Order of two Bloch levels at k = (1/2, 1/2) in a centred rectangular lattice with plane group c2mm

A particle in the infinite continuum has H = −∇² + V, with

V = 0.3 C₁ − 0.2 C₂ − 0.2 C₃
C₁ = cos x cos y
C₂ = cos 2y
C₃ = cos 2x

The coordinates are the phases bᵢ·r of the conventional cell's reciprocal basis, so ∇² = ∂x² + 0.75∂y², with energies in units of ħ²b₁²/2m. Reciprocal vectors G = (h, j) have integer entries with h + j even, and |G|² = h² + 0.75j².

At Bloch vector k = (1/2, 1/2), sector A is even under (x, y) → (−x, −y). Sector B is odd under (−x, −y). Bound their lowest levels, E_A and E_B, and Δ = E_B − E_A.

Bounds are rounded outwards (lower ones down, upper ones up). Percentages and bounds on Δ come from the printed numbers.

Term by term, V ≥ v = −(0.3×1 + 0.2×1 + 0.2×1) = −0.7.

Sector A has symmetrized waves of kinetic energy 0.4375, 1.9375, 2.4375, …, of which eleven are needed.

function | kinetic energy t | mean square
f₁ = cos(x/2 + y/2) | 0.4375 | 1/2
f₂ = cos(x/2 − 3y/2) | 1.9375 | 1/2
f₃ = cos(3x/2 − y/2) | 2.4375 | 1/2
f₄ = cos(3x/2 + 3y/2) | 3.9375 | 1/2
f₅ = cos(x/2 + 5y/2) | 4.9375 | 1/2
f₆ = cos(5x/2 + y/2) | 6.4375 | 1/2
f₇ = cos(3x/2 − 5y/2) | 6.9375 | 1/2
f₈ = cos(x/2 − 7y/2) | 9.4375 | 1/2
f₉ = cos(5x/2 + 5y/2) | 10.9375 | 1/2
f₁₀ = cos(3x/2 + 7y/2) | 11.4375 | 1/2
f₁₁ = cos(x/2 + 9y/2) | 15.4375 | 1/2

C₁f₁ = (1/4) f₁ + (1/4) f₂ + (1/4) f₃ + (1/4) f₄
C₂f₁ = (1/2) f₂ + (1/2) f₅
C₃f₁ = (1/2) f₃ + (1/2) f₆
Vf₁ = 0.075 f₁ − 0.025 f₂ − 0.025 f₃ + 0.075 f₄ − 0.1 f₅ − 0.1 f₆
C₁f₅ = (1/4) f₂ + (1/4) f₄ + (1/4) f₈ + (1/4) f₁₀
C₂f₅ = (1/2) f₁ + (1/2) f₁₁
C₃f₅ = (1/2) f₇ + (1/2) f₉
Vf₅ = −0.1 f₁ + 0.075 f₂ + 0.075 f₄ − 0.1 f₇ + 0.075 f₈ − 0.1 f₉ + 0.075 f₁₀ − 0.1 f₁₁

So f₁ has energy θ = 0.4375 + 0.075 = 0.5125, and squared couplings (after normalization) w₂ = 0.025² = 0.000625, w₃ = 0.025² = 0.000625, w₄ = 0.075² = 0.005625, w₅ = 0.1² = 0.01 and w₆ = 0.1² = 0.01. Orthogonal to f₁ and f₅, H ≥ t + v ≥ 1.9375 − 0.7 = 1.2375. So E = 0.5049 is a lower bound if the Schur complement of H − E on f₁ and f₅ is nonnegative. Each other function lowers that by at most the product of its couplings over t + v − E, which leaves 1/2 × [[a, b], [b, c]], with
a = 0.0076 − 0.000625/0.7326 − 0.000625/1.2326 − 0.005625/2.7326 − 0.01/5.2326 ≥ 0.00227
c = 4.4326 − 0.005625/0.7326 − 0.005625/2.7326 − 0.01/5.7326 − 0.005625/8.2326 − 0.01/9.7326 − 0.005625/10.2326 − 0.01/14.2326 ≥ 4.41815
|b| = |−0.1 + 0.001875/0.7326 − 0.005625/2.7326| ≤ 0.0995
As a > 0 and ac ≥ b², E_A ≥ 0.5049. From above, f₁ + u f₅ has energy (0.5125 − 0.2 u + 4.9375 u²)/(1 + u²), and u = 0.023 gives E_A ≤ 0.5103.

Sector B starts at t = 0.4375, 1.9375, 2.4375, …, of which nine are needed.

function | t | mean square
g₁ = sin(x/2 + y/2) | 0.4375 | 1/2
g₂ = sin(x/2 − 3y/2) | 1.9375 | 1/2
g₃ = sin(3x/2 − y/2) | 2.4375 | 1/2
g₄ = sin(3x/2 + 3y/2) | 3.9375 | 1/2
g₅ = sin(x/2 + 5y/2) | 4.9375 | 1/2
g₆ = sin(5x/2 + y/2) | 6.4375 | 1/2
g₇ = sin(3x/2 − 5y/2) | 6.9375 | 1/2
g₈ = sin(5x/2 − 3y/2) | 7.9375 | 1/2
g₉ = sin(x/2 − 7y/2) | 9.4375 | 1/2

C₁g₁ = −(1/4) g₁ − (1/4) g₂ + (1/4) g₃ + (1/4) g₄
C₂g₁ = (1/2) g₂ + (1/2) g₅
C₃g₁ = −(1/2) g₃ + (1/2) g₆
Vg₁ = −0.075 g₁ − 0.175 g₂ + 0.175 g₃ + 0.075 g₄ − 0.1 g₅ − 0.1 g₆
C₁g₂ = −(1/4) g₁ + (1/4) g₃ − (1/4) g₅ + (1/4) g₇
C₂g₂ = (1/2) g₁ + (1/2) g₉
C₃g₂ = −(1/2) g₄ + (1/2) g₈
Vg₂ = −0.175 g₁ + 0.075 g₃ + 0.1 g₄ − 0.075 g₅ + 0.075 g₇ − 0.1 g₈ − 0.1 g₉

Here θ = 0.4375 − 0.075 = 0.3625, and w₂ = 0.175² = 0.030625, w₃ = 0.175² = 0.030625, w₄ = 0.075² = 0.005625, w₅ = 0.1² = 0.01 and w₆ = 0.1² = 0.01. Keeping g₁ and g₂, with E = 0.3126 below 2.4375 − 0.7:
a = 0.0499 − 0.030625/1.4249 − 0.005625/2.9249 − 0.01/3.9249 − 0.01/5.4249 ≥ 0.02209
c = 1.6249 − 0.005625/1.4249 − 0.01/2.9249 − 0.005625/3.9249 − 0.005625/5.9249 − 0.01/6.9249 − 0.01/8.4249 ≥ 1.61251
|b| = |−0.175 − 0.013125/1.4249 − 0.0075/2.9249 − 0.0075/3.9249| ≤ 0.18869
As a > 0 and ac ≥ b², E_B ≥ 0.3126. From above, g₁ + u g₂ has energy (0.3625 − 0.35 u + 1.9375 u²)/(1 + u²), and u = 0.11 gives E_B ≤ 0.3433.

So far −0.1977 ≤ Δ ≤ −0.1616, which already puts B lower. Now let P project on a sector's n functions of least kinetic energy, listed above or not. Ritz's upper bound ignores the rest. Schur's lower bound keeps the couplings to them, but lowers V to −0.7 among them. Aronszajn's lowers W = V + 0.7 ≥ 0 to WP(PWP)⁻¹PW, and also bounds the second level, which Temple's inequality needs.

sector | n | Ritz (upper) | Schur | Aronszajn | Temple | (upper − best lower)/splitting | time
A | 1 | 0.5125 | 0.5044 | 0.5045 | 0.4755 | 4.3% | 3 ms
A | 3 | 0.5118 | 0.5053 | 0.5054 | 0.4941 | 3.4% | 3 ms
A | 7 | 0.5062591 | 0.5062520 | 0.5062521 | 0.5062078 | 0.0038% | 3 ms
A | 16 | 0.50625263 | 0.50625247 | 0.50625247 | 0.50625050 | 8.6×10⁻⁵% | 4 ms
B | 1 | 0.363 | 0.302 | 0.307 | 0.270 | 30% | 3 ms
B | 3 | 0.3276 | 0.3193 | 0.3196 | 0.3074 | 4.3% | 3 ms
B | 7 | 0.320559 | 0.320462 | 0.320464 | 0.320086 | 0.051% | 3 ms
B | 16 | 0.32047009 | 0.32046988 | 0.32046988 | 0.32046773 | 0.00011% | 4 ms

Hence −0.18578275 ≤ Δ ≤ −0.18578238, and B is lower. Among all the levels at this k (uncertified), E_A is band 2 and E_B is band 1.

First-order perturbation theory gives Δ = −0.15. Second order gives 0.5125 − 0.000625/1.5 − 0.000625/2 − 0.005625/3.5 − 0.01/4.5 − 0.01/6 ≈ 0.506275 for A, which is provably too high, by about 0.012% of |Δ|. For B it gives 0.3625 − 0.030625/1.5 − 0.030625/2 − 0.005625/3.5 − 0.01/4.5 − 0.01/6 ≈ 0.321275, which is provably too high, by about 0.43% of |Δ|.

Against E_A ≈ 0.506252478 (from a more precise calculation), at n = 7 the Ritz value, 0.506259082, is 0.000006604 too high and the Schur bound, 0.506252086, is 0.000000392 too low. The omitted part of the state has mean kinetic energy 11 and mean potential −0.12 (uncertified), where the bound assumes −0.7. Giving every omitted function the least of their kinetic energies, 7.9375, makes the Schur bound 0.506248324, which multiplies its error by 11.